The transverse-field Ising model on a 6-site fragment of the face-centred cubic lattice, at Γ = 4

With Pauli matrices on 6 sites, H = C − Γ Σ Xᵢ and C = Σ J ZᵢZⱼ over 7 bonds:
J = −1 on 1–3, 1–6, 2–3, 2–6, 3–4, 3–5, 3–6
Bound the lowest energy E₀.

Bounds are rounded outwards (lower ones down, upper ones up), and the values g(b) are rounded down before they are summed. Errors come from the printed bounds.

C is least, −7, in 2 configurations, such as all up. So −7 − 6×4 = −31 ≤ E₀ ≤ −24, the energy with every X = 1. Give each site half of its bonds' energy, of size at most ½Σ|J|. Xᵢ anticommutes with that, so E₀ ≥ −2×√(4² + 0.5²) − 2×√(4² + 1²) − √(4² + 1.5²) − √(4² + 2.5²) ≥ −25.298.

No off-diagonal element is positive, so E₀ ≥ min Hψ/ψ over configurations, for any ψ > 0 (Barta). Take ψ = r^(C/2) with r = 0.881. If flipping site i raises C by 2bᵢ, then Hψ/ψ = Σ g(bᵢ) with g(b) = −b/2 − 4×0.881ᵇ, which is at least −4.623 at b = 5, −4.236 at 3, −4.105 at 2, −4.024 at 1, −4 at 0, −4.041 at −1, −4.154 at −2, −4.35 at −3, −5.037 at −5. The worst configuration at each value of C:
C | configurations | down spins of the worst | Hψ/ψ
−7 | 2 | {} | g(5) + g(3) + 2g(2) + 2g(1) ≥ −25.117
−5 | 4 | {4} | 2g(3) + 2g(2) + g(1) + g(−1) ≥ −24.747
−3 | 6 | {1} | g(3) + g(2) + 3g(1) + g(−2) ≥ −24.567
−1 | 16 | {1…5} | g(3) + 2g(1) + 2g(0) + g(−3) ≥ −24.634
1 | 22 | {3,4} | 2g(1) + 2g(0) + g(−1) + g(−3) ≥ −24.439
3 | 12 | {3} | g(1) + 2g(0) + 2g(−1) + g(−5) ≥ −25.143
5 | 2 | {1,2,4,5} | 3g(−1) + 2g(−2) + g(−3) ≥ −24.781
So Barta's bound is E₀ ≥ −25.143.

The eigenvector certifies −24.49590 ≤ E₀ ≤ −24.49589. It has mean X ≈ 0.98, and weight ≈ 0.079 on the 2 minima of C. Optimized Barta and Rayleigh bounds, with sizes counted after symmetry, and errors from that upper end relative to the 0.49589 that it gains below −24:
  log ψ ∝ C (1 parameter): −25.128 (127%) and −24.4917 (0.84%)
  a weight per bond (4 parameters): −24.957 (93%) and −24.4923 (0.72%)
  + ZᵢZⱼ at distance 2 (8 parameters): −24.533 (7.5%) and −24.49584 (0.010%)
  + any function of each bᵢ (12 parameters): −24.4984 (0.51%) and −24.49589 (<0.01%)
Minimizing ⟨H⟩ subject only to ⟨O†O⟩ ≥ 0 needs no enumeration. It gives −24.507 (2.2%; 28 moments) with O spanned by 1 and single Paulis, −24.507 (2.2%; 41 moments) with bond ZZ too and −24.49592 (<0.01%; 107 moments) with all bond strings.

The two simple lower bounds at other fields, each retuned:
Γ | anticommutation ≥ | r | Barta ≥ | E₀ ≤
0.25 | −7.22 | 0.491 | −7.41 | −7.10
1 | −9.56 | 0.676 | −9.72 | −8.67
3 | −19.67 | 0.847 | −19.52 | −18.69
10 | −60.55 | 0.9505 | −60.44 | −60.18